Bose–Bose mixture on the striped square lattice at filling 1/2 + 1/2

Each site of the infinite striped square lattice (rows of A sites alternate with rows of B sites) holds any number of bosons a and b, with n = n_a + n_b. An A site (1/2 of all) has 2 AA bonds and 2 AB bonds, and a B site has 2 AB bonds and 2 BB bonds.
H = −Σ_AA K_ij − ½ Σ_AB K_ij − 2 Σ_BB K_ij + Σ u_i, with K_ij = a_i†a_j + b_i†b_j + h.c. and u = 15n_a(n_a − 1) + 30n_b(n_b − 1) + 45n_a n_b, to which B sites add 6n.
Bound e, the lowest energy per site at mean density ⟨n_a⟩ = 1/2 and ⟨n_b⟩ = 1/2.

Bounds and percentage ranges are rounded outwards (lower ends down, upper ends up). Gaps and other percentages come from the printed numbers.

Anderson's bound writes H as a sum of overlapping cluster Hamiltonians h, each at least its lowest level. A chemical potential handles the density: replacing u by v = u − 8.73n_a − 9.15n_b shifts e by −8.94. Each h conserves N = Σ n, so small N can be diagonalized (levels at or near the minimum are rounded down, to certified floors). For the tail of large N, h is bounded by a sum of one-site floors, since ±K_ij ≤ n_i + n_j, and minimizing over the composition gives u ≥ 15n² − 15n_a − 30n_b before the shift on B. Of the coefficients of n_a and n_b, the lower is used for n.
An AA bond has h = −K₁₂ + (1/3)(v₁ + v₂). On |a, b⟩, |ab, 0⟩ (symmetrized) it is [−5.96, −2; −2, 9.04]. For N = 0…4 the lowest levels, with their (N_a, N_b), are 0, −4.05 (0, 1), −6.2981 (0, 2), −0.866 (3, 0), 7.269 (4, 0). For whole n the floor is 5n² − 14.05n ≥ 10n − 28.1 on each end, so h ≥ 10N − 56.2, which is at least −6.2 from N = 5 on.
An AB bond, from A to B, has h = −½K₁₂ + (1/6)v₁ + 0.1v₂. On |0, ab⟩, |b, a⟩, |a, b⟩, |ab, 0⟩ it is [3.912, −1/2, −1/2, 0; −1/2, −1.798, 0, −1/2; −1/2, 0, −1.77, −1/2; 0, −1/2, −1/2, 4.52]. For N = 0…5 the lowest levels, with their (N_a, N_b), are 0, −1.705 (0, 1), −1.9645 (2, 0), 0.24 (3, 0), 3.79 (4, 0), 9.322 (5, 0). For whole n the floor is 2.5n² − 7.025n ≥ 5n − 14.05 on A and 1.5n² − 3.815n ≥ 5n − 12.945 on B, so h ≥ 5N − 26.995, which is at least 3.005 from N = 6 on.
A BB bond has h = −2K₁₂ + 0.4(v₁ + v₂). On |a, b⟩, |ab, 0⟩ (symmetrized) it is [−2.352, −4; −4, 15.648]. For N = 0…4 the lowest levels, with their (N_a, N_b), are 0, −3.26 (0, 1), −3.3952 (2, 0), 4.302 (3, 0), 16.412 (4, 0). For whole n the floor is 6n² − 15.26n ≥ 10n − 26.52 on each end, so h ≥ 10N − 53.04, which is at least −3.04 from N = 5 on.
So e ≥ 8.94 + 1/2 × (−6.2981) − 1.9645 + 1/2 × (−3.3952) ≥ 2.128.

Trial states bound e from above. The best Gutzwiller product of one-site states that was found without phase separation has n = 1. On-site energy 3 and hopping 0 give e ≤ 3.000. Products of clusters of 2 sites, holding 1/2 of the AA bonds and 1/2 of the BB bonds, give 2.853. Those of 3 sites, holding 2/3 of the AA bonds and 2/3 of the BB bonds, give 2.802. Separating the species, each at density 1, in a Mott state dressed with particle–hole pairs, gives 1/2 × 2.649 + 1/2 × 2.819, or e ≤ 2.734.

In the table, a cluster's bonds first have equal weights within a class, each with its share of its ends. Then each u, n_a, n_b and bond gets its own weight. The chemical potential is optimized for every entry. Sectors up to the listed N are certified one by one, on symmetric states, which hold the lowest level by Perron–Frobenius. Gaps from the reweighted bounds to 2.734 are relative to T = 0.523, the size of the retained hopping energy in the phase-separated state.
clusters | sites | N ≤ | states in the largest sector | e ≥ (equal) | e ≥ (reweighted) | gap | seconds
bonds | 2, 2, 2 | 18 | 100 | 2.129 | 2.227 | 97% | 4
4-rings | 4 | 12 | 3536 | 2.408 | 2.408 | 62% | 4

At the optimum the 4-site cluster has N = 4. Thus 2.408 ≤ e ≤ 2.734, and the Gutzwiller bound is too high by 50% to 114% of T.

With the hopping scaled by s, using reweighted bonds:
s | e ≥ | Gutzwiller e ≤
1/4 | 2.949 | 3.000
1/2 | 2.799 | 3.000
3/4 | 2.556 | 3.000
5/4 | 1.823 | 3.000
3/2 | 1.351 | 2.939
2 | 0.242 | 2.529
As e is concave in s, the true hopping energy at s = 1 is at least (0.242 − 2.734)/1 = −2.492 and at most (2.734 − 2.949)/0.75 < −0.286.